Two electrons in a tilted box, in one dimension

Two electrons (ħ = m = 1) move in the continuum between hard walls at x = ±6, in the potential v(x) = 0.1x. They have the softened Coulomb repulsion w(r) = 0.5/√(r² + 0.25). E is the lowest singlet, and E′ the lowest triplet.

Bounds, including those on w, one-electron levels and Onsager's cost, are rounded outwards (lower ones down, upper ones up). Gaps come from the printed numbers.

The lowest one-electron levels are:
orbital | free wavenumber | energy to first order in v | certified at least
1 | (1/12)π | 0.034 + 0 | −0.201
2 | (1/6)π | 0.137 + 0 | 0.099
3 | (1/4)π | 0.308 + 0 | 0.346
4 | (1/3)π | 0.548 + 0 | 0.592
5 | (5/12)π | 0.857 + 0 | 0.889
Dropping w gives E ≥ −2 × 0.201 = −0.402, and w ≥ w(12) ≥ 0.041 raises that to −0.361.

Onsager: w is positive definite, so the two electrons with countercharges 0.7 and 0.6 at −4 and −1.5 have energy ≥ 0, self-terms included. In place of their repulsion, v gains 0.7w(|x + 4|) + 0.6w(|x + 1.5|), at a cost of ½(2 + 0.7² + 0.6²)w(0) + 0.42w(2.5) ≤ 1.508. The new levels give E ≥ 2 × 0.360 − 1.508 = −0.788, worse than dropping w.

A preliminary trial state gives E ≤ −0.01. Bazley's inequality w ≥ P[P(w + c)⁻¹P]⁻¹P − c holds for any projection P and shift c > 0. If P keeps the orbital products with energy under the cutoff −0.01 + c, all others stay at or above −0.01, and a finite matrix gives the bound. For the orbitals (1,1) alone, ⟨w⟩ ≈ 0.481 would become 1/1.434 − 0.3 ≈ 0.397 at c = 0.3. The cutoff 0.29 keeps (1,1), (1,2), (1,3) and (2,2), where 1/(w + 0.3) ≈ [[1.434, −0.194, 0.063, −0.221], [−0.194, 1.676, −0.419, 0.190], [0.063, −0.419, 2.050, −0.140], [−0.221, 0.190, −0.140, 1.743]]. From unrounded entries and orbital energies, H becomes [[0.020, 0.074, −0.001, 0.083], [0.074, 0.241, 0.126, −0.051], [−0.001, 0.126, 0.362, 0.028], [0.083, −0.051, 0.028, 0.490]], which gives −0.026. The best trial state's main configurations in the first eight orbitals have these uncertified weights.
orbitals | energy | in that matrix's lowest state | in the best trial state
(1,1) | −2 × 0.201 = −0.402 | 0.8278 | 0.7622
(1,2) | −0.201 + 0.099 = −0.102 | 0.1205 | 0.1524
(2,2) | 2 × 0.099 = 0.198 | 0.0351 | 0.0431
(1,3) | −0.201 + 0.346 = 0.145 | 0.0166 | 0.0253
(1,4) | −0.201 + 0.592 = 0.391 | left out | 0.0058
(2,3) | 0.099 + 0.346 = 0.445 | left out | 0.0055
(1,5) | −0.201 + 0.889 = 0.688 | left out | 0.0017
all others | – | under 0.0005 | 0.0040

Rayleigh–Ritz gives upper bounds, and gaps are relative to w's effect, 0.389.
c | cutoff | states | lower | upper | gap | time
0.3 | 0.29 | 4 | −0.026 | 0.004 | 7.7% | 30 ms
1 | 0.99 | 11 | −0.0153 | −0.0091 | 1.6% | 40 ms
3 | 2.99 | 33 | −0.01292 | −0.01203 | 0.23% | 40 ms
10 | 9.99 | 112 | −0.012568 | −0.012517 | 0.013% | 50 ms
30 | 29.99 | 339 | −0.0125530 | −0.0125506 | 0.00062% | 0.15 s
So −0.0125530 ≤ E ≤ −0.0125506. The trial state has ⟨w⟩ ≈ 0.285 and largest natural occupations 1.836, 0.154, 0.009, 0.001.

The same method encloses the other state.
state | bound without w | main orbitals and weight | lower | upper | minus E
lowest triplet | −0.102 | (1,2), 96% | 0.0712936 | 0.0713002 | [0.0838442, 0.0838532]

Other repulsions give:
w | E | E′ − E
0.05/√(r² + 0.25) | [−0.35305, −0.35303] | [0.27059, 0.27062]
0.125/√(r² + 0.25) | [−0.28517, −0.28516] | [0.23010, 0.23012]
0.25/√(r² + 0.25) | [−0.18132, −0.18131] | [0.17026, 0.17028]
0.75/√(r² + 0.25) | [0.10829, 0.10830] | [0.03855, 0.03858]